Concavity in a coupling for the quantum dimer model on an open ladder of five rungs

The bonds ⟨ij⟩ are 1–2, 1–3, 2–4, 3–4, 3–5, 4–6, 5–6, 5–7, 6–8, 7–8, 7–9, 8–10, 9–10. The states are the coverings of all sites by disjoint bonds. Each way of re-pairing two dimers has amplitude −t, and adds v to the energy of the covering that allows it. Bound the lowest eigenvalue E(v) over the whole range given, and at its midpoint the ground-state mean O of dH/dv, which is the number of possible re-pairings.
  (a) t = 3; −2 ≤ v ≤ 0
  (b) t = 3; 4 ≤ v ≤ 6
  (c) t = 1; −4 ≤ v ≤ −2
  (d) t = 1; −3 ≤ v ≤ 3

Bounds are rounded outwards (lower ones down, upper ones up). Percentages come from the rounded numbers as printed.

(a) No off-diagonal element is positive, so by Perron–Frobenius some ground state is nonnegative and has every symmetry. Up to the site permutations (1 9)(2 10)(3 7)(4 8) and (1 10)(2 9)(3 8)(4 7)(5 6), the amplitudes (with their weights) are ψ₁ on [1–2 3–4 5–6 7–8 9–10] (1), ψ₂ on [1–2 3–4 5–6 7–9 8–10] (2), ψ₃ on [1–2 3–4 5–7 6–8 9–10] (2), ψ₄ on [1–2 3–5 4–6 7–9 8–10] (2), ψ₅ on [1–3 2–4 5–6 7–9 8–10] (1). The weight w counts the configurations that share an amplitude. H is symmetric for the squared norm Σ wψ², and ⟨H⟩ = Σ wψ(Hψ)/Σ wψ². On the amplitudes, H acts as
  (Hψ)₁ = 4vψ₁ − 6ψ₂ − 6ψ₃
  (Hψ)₂ = −3ψ₁ + 3vψ₂ − 3ψ₄ − 3ψ₅
  (Hψ)₃ = −3ψ₁ + 2vψ₃ − 3ψ₄
  (Hψ)₄ = −3ψ₂ − 3ψ₃ + 2vψ₄
  (Hψ)₅ = −6ψ₂ + 2vψ₅

For any positive ψ, the lowest level is a weighted average of the entry-by-entry ratios Hψ/ψ, as the overlap of ψ with that nonnegative ground state shows. So the least ratio is a lower bound (Barta). Barta's bound at the two ends:
  at v = −2, ψ = (59, 37, 23, 18, 22) gives Hψ = (−832, −519, −323, −252, −310) and E ≥ −832/59 ≥ −14.11
  at v = 0, ψ = (32, 25, 18, 16, 19) gives Hψ = (−258, −201, −144, −129, −150) and E ≥ −129/16 ≥ −8.07
A minimum of linear functions is concave, so in between E lies above the chord through these bounds: E ≥ −8.07 + 3.02v.

The trial state (13, 9, 6, 5, 6) gives
  E ≤ [−1170 − 1296 − 648 − 450 − 324 + (676 + 486 + 144 + 100 + 72)v]/(169 + 162 + 72 + 50 + 36) = (−3888 + 1478v)/489,
so −11.090 ≤ E(−1) ≤ −10.97. The midpoint's ground state is a trial state at both ends, so E(midpoint ± s) ≤ E(midpoint) ± sO. Thus (−8.07 + 10.97) ≤ O ≤ (−10.97 + 14.11), or 2.900 ≤ O ≤ 3.140. Numerically (uncertified) E(−1) ≈ −10.974 and O ≈ 3.017, so the range is 8.0% of |O|.

(b) Now
  (Hψ)₁ = 4vψ₁ − 6ψ₂ − 6ψ₃
  (Hψ)₂ = −3ψ₁ + 3vψ₂ − 3ψ₄ − 3ψ₅
  (Hψ)₃ = −3ψ₁ + 2vψ₃ − 3ψ₄
  (Hψ)₄ = −3ψ₂ − 3ψ₃ + 2vψ₄
  (Hψ)₅ = −6ψ₂ + 2vψ₅

Barta's bound at the two ends:
  at v = 4, ψ = (35, 37, 42, 43, 40) gives Hψ = (86, 90, 102, 107, 98) and E ≥ 17/7 ≥ 2.42
  at v = 6, ψ = (24, 27, 40, 41, 33) gives Hψ = (174, 192, 285, 291, 234) and E ≥ 78/11 ≥ 7.09
The chord gives E ≥ −6.92 + 2.335v.

The trial state (10, 11, 14, 14, 13) gives
  E ≤ [−1500 − 2442 − 2016 − 2100 − 858 + (400 + 726 + 784 + 784 + 338)v]/(100 + 242 + 392 + 392 + 169) = (−8916 + 3032v)/1295,
so 4.755 ≤ E(5) ≤ 4.83. The ends then give (7.09 − 4.83) ≤ O ≤ (4.83 − 2.42), or 2.260 ≤ O ≤ 2.410. Numerically E(5) ≈ 4.819 and O ≈ 2.330, so the range is 6.4% of |O|.

(c) Now
  (Hψ)₁ = 4vψ₁ − 2ψ₂ − 2ψ₃
  (Hψ)₂ = −ψ₁ + 3vψ₂ − ψ₄ − ψ₅
  (Hψ)₃ = −ψ₁ + 2vψ₃ − ψ₄
  (Hψ)₄ = −ψ₂ − ψ₃ + 2vψ₄
  (Hψ)₅ = −2ψ₂ + 2vψ₅

Barta's bound at the two ends:
  at v = −4, ψ = (58, 14, 7, 3, 4) gives Hψ = (−970, −233, −117, −45, −60) and E ≥ −485/29 ≥ −16.73
  at v = −2, ψ = (55, 22, 12, 7, 9) gives Hψ = (−508, −203, −110, −62, −80) and E ≥ −508/55 ≥ −9.24
The chord gives E ≥ −1.75 + 3.745v.

The trial state (13, 4, 2, 1, 1) gives
  E ≤ [−156 − 120 − 56 − 12 − 8 + (676 + 96 + 16 + 4 + 2)v]/(169 + 32 + 8 + 2 + 1) = (−352 + 794v)/212,
so −12.985 ≤ E(−3) ≤ −12.89. The ends then give (−9.24 + 12.89) ≤ O ≤ (−12.89 + 16.73), or 3.650 ≤ O ≤ 3.840. Numerically E(−3) ≈ −12.899 and O ≈ 3.757, so the range is 5.1% of |O|.

(d) Now
  (Hψ)₁ = 4vψ₁ − 2ψ₂ − 2ψ₃
  (Hψ)₂ = −ψ₁ + 3vψ₂ − ψ₄ − ψ₅
  (Hψ)₃ = −ψ₁ + 2vψ₃ − ψ₄
  (Hψ)₄ = −ψ₂ − ψ₃ + 2vψ₄
  (Hψ)₅ = −2ψ₂ + 2vψ₅

Barta's bound at the two ends:
  at v = −3, ψ = (57, 17, 9, 4, 5) gives Hψ = (−736, −219, −115, −50, −64) and E ≥ −736/57 ≥ −12.92
  at v = 3, ψ = (16, 19, 40, 41, 27) gives Hψ = (74, 87, 183, 187, 124) and E ≥ 187/41 ≥ 4.56
The chord gives E ≥ −4.181 + 2.913v, with its left end kept and its slope rounded down.

The trial state (14, 11, 8, 7, 8) gives
  E ≤ [−532 − 638 − 336 − 266 − 176 + (784 + 726 + 256 + 196 + 128)v]/(196 + 242 + 128 + 98 + 64) = (−1948 + 2090v)/728,
so −4.181 ≤ E(0) ≤ −2.67. The ends then give (4.56 + 2.67)/3 ≤ O ≤ (−2.67 + 12.92)/3, or 2.410 ≤ O ≤ 3.417. Numerically E(0) ≈ −2.676 and O ≈ 2.873, so the range is 35% of |O|.